The one-dimensional soft-Coulomb model of H₄

Four electrons on a continuous line repel by w(r) = 1/√(r² + 1), in atomic units. Fixed nuclei of charges 1, 1, 1 and 1 at x = −3, −0.5, 1.5 and 3 attract each with v(x) = −1/√((x + 3)² + 1) − 1/√((x + 0.5)² + 1) − 1/√((x − 1.5)² + 1) − 1/√((x − 3)² + 1). E is the lowest singlet. Nuclear repulsion is not included.

Bounds, including those on v, orbital energies and Onsager's cost, are rounded outwards (lower ones down, upper ones up). Gaps and the percentage recovered come from the printed numbers.

Cutting the line at ±13 with Neumann conditions can only lower E, and v ≥ −0.323 outside. With one, two, three or four electrons out there, their repulsion dropped and the rest bounded as below, the energy is at least −4.386 − 0.323 = −4.709, −3.455 − 2 × 0.323 = −4.101, −2.006 − 3 × 0.323 = −2.975 or −4 × 0.323 = −1.292. So a lower bound for |x| < 13 holds on the whole line, up to −4.709.

At the nuclei, v(−3) = −1 − 1/√7.25 − 1/√21.25 − 1/√37 = −1.753, v(−0.5) = −1/√7.25 − 1 − 1/√5 − 1/√13.25 = −2.093, v(1.5) = −1/√21.25 − 1/√5 − 1 − 1/√3.25 = −2.219 and v(3) = −1/√37 − 1/√13.25 − 1/√3.25 − 1 = −1.994. Inside the cuts, orbitals 1 to 6 have energies of at least −2.006, −1.697, −1.399, −1.097, −0.793, −0.609. Dropping w gives E ≥ −2 × 2.006 − 2 × 1.697 = −7.406.

Onsager: w is positive definite, so the four electrons with countercharges 0.9, 0.9, 0.8 and 0.9 at −3, −0.5, 1.5 and 3 have energy ≥ 0, self-terms included. In place of their repulsion, v becomes −0.1/√((x + 3)² + 1) − 0.1/√((x + 0.5)² + 1) − 0.2/√((x − 1.5)² + 1) − 0.1/√((x − 3)² + 1), at a cost of ½(4 + 0.9² + 0.9² + 0.8² + 0.9²)w(0) + 0.72w(1.5) + 0.72w(2) + 0.81w(2.5) + 0.81w(3.5) + 0.72w(4.5) + 0.81w(6) ≤ 5.070. The new levels inside the cuts give E ≥ −2 × 0.227 − 2 × 0.113 − 5.070 = −5.750, recovering 65% of w's effect (about 2.53).

A preliminary trial state gives E ≤ −4.87. Bazley's inequality w ≥ P[P(w + c)⁻¹P]⁻¹P − c holds for any projection P and shift c > 0. If P keeps the orbital products with energy under the cutoff −4.87 + 6c, all others stay at or above −4.87, and a finite matrix gives the bound. Projected singly, the pairs in the orbitals (1,1,2,2), even or odd under exchange, would trade means for harmonic means:
pair | number | ⟨w⟩ | 1/⟨1/(w + 0.02)⟩ − 0.02
(1,1) even | 1 | 0.648 | 0.549
(1,2) odd | 3 | 0.498 − 0.128 ≈ 0.370 | 0.322
(1,2) even | 1 | 0.498 + 0.128 ≈ 0.626 | 0.510
(2,2) even | 1 | 0.509 | 0.366
First order is about −7.406 + 0.648 + 3 × 0.370 + 0.626 + 0.509 ≈ −4.513. The cutoff −4.75 keeps 178 singlets and gives −4.887. The best trial state's main configurations in the first eight orbitals have these uncertified weights.
orbitals | energy | in that matrix's lowest state | in the best trial state
(1,1,2,2) | −2 × 2.006 − 2 × 1.697 = −7.406 | 0.5161 | 0.5093
(1,1,2,4) | −2 × 2.006 − 1.697 − 1.097 = −6.806 | 0.1635 | 0.1650
(1,1,2,3) | −2 × 2.006 − 1.697 − 1.399 = −7.108 | 0.1317 | 0.1315
(1,2,2,3) | −2.006 − 2 × 1.697 − 1.399 = −6.799 | 0.1043 | 0.1030
(1,1,3,3) | −2 × 2.006 − 2 × 1.399 = −6.810 | 0.0149 | 0.0152
(1,2,3,4) | −2.006 − 1.697 − 1.399 − 1.097 = −6.199 | 0.0104 | 0.0108
(1,1,2,6) | −2 × 2.006 − 1.697 − 0.609 = −6.318 | 0.0103 | 0.0107
all others | – | 0.0488 | 0.0545

Rayleigh–Ritz with walls at ±13 gives upper bounds, and gaps are relative to w's effect, 2.53.
c | cutoff | Neumann states | lower | upper | gap | time
0.02 | −4.75 | 178 | −4.887 | −4.873 | 0.55% | 0.14 s
0.15 | −3.97 | 495 | −4.8803 | −4.8751 | 0.21% | 0.32 s
0.3 | −3.07 | 1271 | −4.8780 | −4.8757 | 0.091% | 1.2 s
So −4.8780 ≤ E ≤ −4.8757. The trial state has ⟨Σw⟩ ≈ 2.22 and largest natural occupations 1.962, 1.865, 0.134, 0.030, with 1.10, 0.94, 0.93 and 1.03 electrons nearest to x = −3, −0.5, 1.5 and 3.

Moving the four nuclei gives:
spacings | nuclear repulsion | that plus E
1.5, 1, 0.5 | 3.3986 | [−2.5082, −2.5014]
2, 1.5, 1 | 2.5721 | [−2.7844, −2.7793]
2.5, 2, 1.5 | 2.02936 | [−2.8487, −2.8463]
3, 2.5, 2 | 1.6628 | [−2.8285, −2.8247]
4, 3.5, 3 | 1.2125 | [−2.7389, −2.7354]
So along this path the total has a local minimum between (2, 1.5, 1) and (3, 2.5, 2).